The order of the low levels of two electrons on charges 3/2, 1 and 3/2 (isosceles triangle with apex angle 120°, R = 2.5 bohr)

Two electrons move in the continuum around fixed point charges: X(1) and X(3) are each a distance R from X(2), at an angle of 120°, where R = 2.5. In atomic units Ĥ = h₁ + h₂ + 1/r₁₂, with h = −∇²/2 − (3/2)/r_X(1) − 1/r_X(2) − (3/2)/r_X(3). Energies omit the Coulomb energy among the centres, 2·(3/2)/2.5 + (9/4)/4.33 ≈ 1.720. The point group is C2v, with X(1) at (0, 2.17, −0.31), X(2) at (0, 0, 0.94) and X(3) at (0, −2.17, −0.31). Levels are numbered 1¹A₁, 2¹A₁, … in each sector. How much of their order can be proved?

Bounds are rounded outwards (lower ones down, upper ones up). Gaps come from the printed numbers.

The states of h below −0.375 are counted by the eigenvalues above 1 of its Birman–Schwinger kernel. Expanding that in 1518 Sturmians, with a bound on the rest, shows that eigenvalue number 30 is at most 0.986, so there are only 29: 12×a₁ + 8×b₂ + 6×b₁ + 3×a₂. Gaussian orbitals |i⟩ approximate those, and 3×b₁ + 5×a₁ + 3×b₂ + a₂ more allow for correlation. Bounds on their residuals prove h ≥ Σ eᵢ|i⟩⟨i| − 0.375(1 − P), where P projects on all 41. These are the main ones used below, with their radius about the centre of charge, their mean inverse distance from each kind of centre (which shows where they sit) and their e:

orbital | √⟨r²⟩ | ⟨1/r_X(1)⟩ | ⟨1/r_X(2)⟩ | e
1a₁ | 2.10 | 0.75 | 0.59 | −1.9627
1b₂ | 2.36 | 0.89 | 0.42 | −1.8679
2a₁ | 2.00 | 0.56 | 1.00 | −1.4881
1b₁ | 2.68 | 0.36 | 0.44 | −1.0359
3a₁ | 2.6 | 0.40 | 0.43 | −1.0335
2b₂ | 3.1 | 0.39 | 0.42 | −0.8630
4a₁ | 3.8 | 0.31 | 0.35 | −0.8347
3b₂ | 4.4 | 0.33 | 0.27 | −0.7489

Without repulsion a configuration has its bare energy, the sum of its e. A state with an electron outside P is only known to lie above −1.9627 − 0.375 = −2.3377, a ceiling on every bound from these orbitals. Bazley's projection restores part of the repulsion: by Cauchy–Schwarz, 1/r₁₂ is at least the operator that is (Q r₁₂ Q)⁻¹ on a set Q of configurations and 0 elsewhere, so that replacement lowers every level. Here Q holds all 1681 products, and the true Ĥ in the same space gives upper bounds (24 s). Each gap is relative to the level's distance below the one-electron ion at −1.960.

level | leading configuration (uncertified) | its bare energy | lower | upper | gap
1¹A₁ | (1a₁)² 66% | −1.9627 − 1.9627 = −3.9254 | −3.579 | −3.571 | 0.50%
1³B₂ | 1a₁ 1b₂ 98% | −1.9627 − 1.8679 = −3.8306 | −3.565 | −3.558 | 0.44%
1¹B₂ | 1a₁ 1b₂ 72% | −1.9627 − 1.8679 = −3.8306 | −3.203 | −3.177 | 2.1%
2¹A₁ | (1b₂)² 39% | −1.8679 − 1.8679 = −3.7358 | −3.183 | −3.157 | 2.2%
1³A₁ | 1a₁ 2a₁ 98% | −1.9627 − 1.4881 = −3.4508 | −3.079 | −3.066 | 1.2%
2³B₂ | 1b₂ 2a₁ 97% | −1.8679 − 1.4881 = −3.3560 | −3.003 | −2.990 | 1.3%
3¹A₁ | 1a₁ 2a₁ 55% | −1.9627 − 1.4881 = −3.4508 | −2.856 | −2.806 | 5.9%
2¹B₂ | 1b₂ 2a₁ 59% | −1.8679 − 1.4881 = −3.3560 | −2.822 | −2.778 | 5.4%
1³B₁ | 1a₁ 1b₁ 92% | −1.9627 − 1.0359 = −2.9986 | −2.683 | −2.677 | 0.84%
2³A₁ | 1a₁ 3a₁ 91% | −1.9627 − 1.0335 = −2.9962 | −2.670 | −2.662 | 1.1%
1¹B₁ | 1a₁ 1b₁ 86% | −1.9627 − 1.0359 = −2.9986 | −2.656 | −2.648 | 1.2%
4¹A₁ | 1a₁ 3a₁ 77% | −1.9627 − 1.0335 = −2.9962 | −2.628 | −2.610 | 2.8%
1¹A₂ | 1b₂ 1b₁ 73% | −1.8679 − 1.0359 = −2.9038 | −2.614 | −2.609 | 0.77%
1³A₂ | 1b₂ 1b₁ 80% | −1.8679 − 1.0359 = −2.9038 | −2.607 | −2.601 | 0.94%
3³B₂ | 1b₂ 3a₁ 70% | −1.8679 − 1.0335 = −2.9014 | −2.595 | −2.588 | 1.1%
3¹B₂ | 1b₂ 3a₁ 54% | −1.8679 − 1.0335 = −2.9014 | −2.580 | −2.564 | 2.6%
3³A₁ | 1a₁ 4a₁ 87% | −1.9627 − 0.8347 = −2.7974 | −2.548 | −2.542 | 1.0%
5¹A₁ | 1a₁ 4a₁ 79% | −1.9627 − 0.8347 = −2.7974 | −2.539 | −2.531 | 1.4%
4³B₂ | 1a₁ 3b₂ 54% | −1.9627 − 0.7489 = −2.7116 | −2.503 | −2.497 | 1.1%
4¹B₂ | 1a₁ 3b₂ 46% | −1.9627 − 0.7489 = −2.7116 | −2.502 | −2.495 | 1.3%
5³B₂ | 1a₁ 2b₂ 68% | −1.9627 − 0.8630 = −2.8257 | −2.498 | −2.486 | 2.3%

The same calculation puts every other level at −2.467 or above, so exactly 11·1 + 10·3 = 41 states lie lower, counting each level's spin and spatial degeneracy. The proved order is 1¹A₁ < 1³B₂ < {1¹B₂, 2¹A₁} < 1³A₁ < 2³B₂ < {3¹A₁, 2¹B₂} < 1³B₁ < 2³A₁ < 1¹B₁ < {4¹A₁, 1¹A₂} < 1³A₂ < 3³B₂ < 3¹B₂ < 3³A₁ < 5¹A₁ < {4³B₂, 4¹B₂, 5³B₂}, with overlapping enclosures in braces. Repulsion puts 2³B₂ below 3¹A₁, although 1b₂ 2a₁ starts 0.0948 above 1a₁ 2a₁.

Separate Temple–Lehmann bounds with correlated Gaussians narrow 1¹A₁ to [−3.5715894, −3.5715778], 1³B₂ to [−3.55820447, −3.55820049] and 1¹B₂ to [−3.1802736, −3.1802425].

Where one configuration makes up at least half of both a triplet and a singlet of the same symmetry, the best of these enclosures test Hund's rule. The means are those of the pure configuration in each spin:

configuration | levels | ⟨r₁₂⟩ | ⟨1/r₁₂⟩ | singlet − triplet | lower level
1a₁ 1b₂ | 1³B₂, 1¹B₂ | 3.93, 1.65 | 0.278, 0.842 | [0.37792689, 0.37796197] | triplet
1a₁ 2a₁ | 1³A₁, 3¹A₁ | 2.86, 2.43 | 0.393, 0.634 | [0.210, 0.273] | triplet
1b₂ 2a₁ | 2³B₂, 2¹B₂ | 3.23, 2.51 | 0.365, 0.566 | [0.168, 0.225] | triplet
1a₁ 1b₁ | 1³B₁, 1¹B₁ | 3.31, 3.04 | 0.352, 0.418 | [0.021, 0.035] | triplet
1a₁ 3a₁ | 2³A₁, 4¹A₁ | 3.21, 2.98 | 0.365, 0.444 | [0.034, 0.060] | triplet
1b₂ 1b₁ | 1³A₂, 1¹A₂ | 3.37, 3.33 | 0.346, 0.377 | [−0.013, −0.002] | singlet
1b₂ 3a₁ | 3³B₂, 3¹B₂ | 3.30, 3.16 | 0.362, 0.412 | [0.008, 0.031] | triplet
1a₁ 4a₁ | 3³A₁, 5¹A₁ | 4.08, 4.03 | 0.284, 0.322 | [0.003, 0.017] | triplet